A three-state model of the dipole moment μ_z of ScF, bounded by hand

ScF has a bond of 1.79 Å, with z pointing from Sc to F. Take the Coulomb Hamiltonian Ĥ of 8 electrons (22 more are frozen) in 8 orbitals: 8σ² 3π⁴ 9σ² of Hartree–Fock (RHF) in def2-TZVP, and the lowest 4 of the 5 virtual combinations closest to the MINAO space. A is the dipole moment μ_z, Σqz over all charges q, about the centre of nuclear charge (in D).

Keep only the RHF determinant Φ and the normalized parts 9σ² → 1δ² of ĤΦ and 3π → 4π of AΦ. In that order, rounding defines a finite model. With rows separated by semicolons, the energy above Φ's, in 0.01 Eh, is
H = [0, 2, 0; 2, 21, 0; 0, 0, 55],
and A = −2.221 + 0.1B, with
B = [0, 0, 26; 0, −37, 0; 26, 0, 81].
Enclose ⟨B⟩ in the lowest eigenvector ψ of H, whose eigenvalue is E₀. Bounds are rounded outwards.

The bounds on s² and 2sΔ, and the second proof's energy U, are rounded up before they are used. Widths and the percentage come from the printed numbers.

Without its first row and column, H has Gershgorin discs that start at 21 and 55. By interlacing, its second eigenvalue is at least β = 21. The discs of B give −37 ≤ B ≤ 107. A trial vector with mean energy U and variance σ² is within an angle of ψ whose sine s obeys s² ≤ σ²/(σ² + (β − U)²). If B has mean b and variance Δ² in it, splitting ψ along and across it gives b − 2sΔ − s²(b + 37) ≤ ⟨B⟩ ≤ b + 2sΔ + s²(107 − b).

Φ itself has U = b = 0, σ² = 2² = 4 and Δ² = 26² = 676. So s² ≤ 4/(4 + 21²) ≈ 0.00899, 2sΔ ≤ 4.94, and ⟨B⟩ lies in [−6, 6].

First-order perturbation theory gives (1, −2/21, 0/55), and 20 times that rounds to v = (20, −2, 0). Then v·v = 404, Hv = (−4, −2, 0) and Bv = (0, 74, 520), so U = −76/404 ≈ −0.1881188, σ² = 20/404 − U² ≈ 0.014116, b = −148/404 ≈ −0.366 and Δ² = 275876/404 − b² ≈ 682.7. So s² ≤ 0.014116/(0.014116 + 21.188²) ≈ 3.15×10⁻⁵, 2sΔ ≤ 0.294, and ⟨B⟩ lies in [−0.67, −0.06].

Correcting each entry but the first by its residual over H_ii − U gives (20, −2 + 2.4/21.2, 0/55.2), and 5 times that rounds to v = (100, −9, 0). Then v·v = 10081, Hv = (−18, 11, 0) and Bv = (0, 333, 2600), so U = −1899/10081 ≈ −0.18837417, σ² = 445/10081 − U² ≈ 0.0086576, b = −2997/10081 ≈ −0.297 and Δ² = 6870889/10081 − b² ≈ 681.5. So s² ≤ 0.0086576/(0.0086576 + 21.188²) ≈ 1.93×10⁻⁵, 2sΔ ≤ 0.230, and ⟨B⟩ lies in [−0.53, −0.06].

Correcting each entry but the first by its residual over H_ii − U gives (100, −9 − 9.3/21.2, 0/55.2), and 5 times that rounds to v = (500, −47, 0). Then v·v = 252209, Hv = (−94, 13, 0) and Bv = (0, 1739, 13000), so U = −47611/252209 ≈ −0.1887759755, σ² = 9005/252209 − U² ≈ 6.8146×10⁻⁵, b = −81733/252209 ≈ −0.324 and Δ² = 172024121/252209 − b² ≈ 682.0. So s² ≤ 6.8146×10⁻⁵/(6.8146×10⁻⁵ + 21.189²) ≈ 1.52×10⁻⁷, 2sΔ ≤ 0.0204, and ⟨B⟩ lies in [−0.345, −0.303].

A second proof needs no gap. If H + λB − L is positive, its mean in ψ gives λ⟨B⟩ ≥ L − E₀ ≥ L − U, with U = −0.18877 from the last v. Each L is just under the lowest eigenvalue of H + λB, found numerically, at the best of 12 round λ of each sign. For λ = 0.001 and L = −0.18913 that matrix is [0.18913, 2, 0.026; 2, 21.15213, 0; 0.026, 0, 55.27013]. Eliminating from the last row up, exactly but shown rounded, leaves [0.189118, 2; 2, 21.15213], and finally 0.189118 − 2²/21.15213 ≈ 1×10⁻⁵. All pivots are positive, so ⟨B⟩ ≥ (−0.18913 + 0.18877)/0.001 = −0.36.

For λ = −0.001 and L = −0.18847 that matrix is [0.18847, 2, −0.026; 2, 21.22547, 0; −0.026, 0, 55.10747]. Eliminating from the last row up, exactly but shown rounded, leaves [0.188458, 2; 2, 21.22547], and finally 0.188458 − 2²/21.22547 ≈ 5×10⁻⁶. All pivots are positive, so ⟨B⟩ ≤ (−0.18847 + 0.18877)/(−0.001) = −0.3.

The first proof's best interval is 1.4 times narrower than the second's. Together they put ⟨B⟩ in [−0.345, −0.303], and this model's ⟨A⟩ in [−2.2555, −2.2513] D. Diagonalization (uncertified) gives E₀ = −0.18878, a second eigenvalue of 21.2 against β = 21, and ⟨B⟩ = −0.327, of whose size the width is 13%. With all ¹A₁ states of these orbitals, ⟨A⟩ would be −2.06; the bounds cover neither the truncation nor the rounding.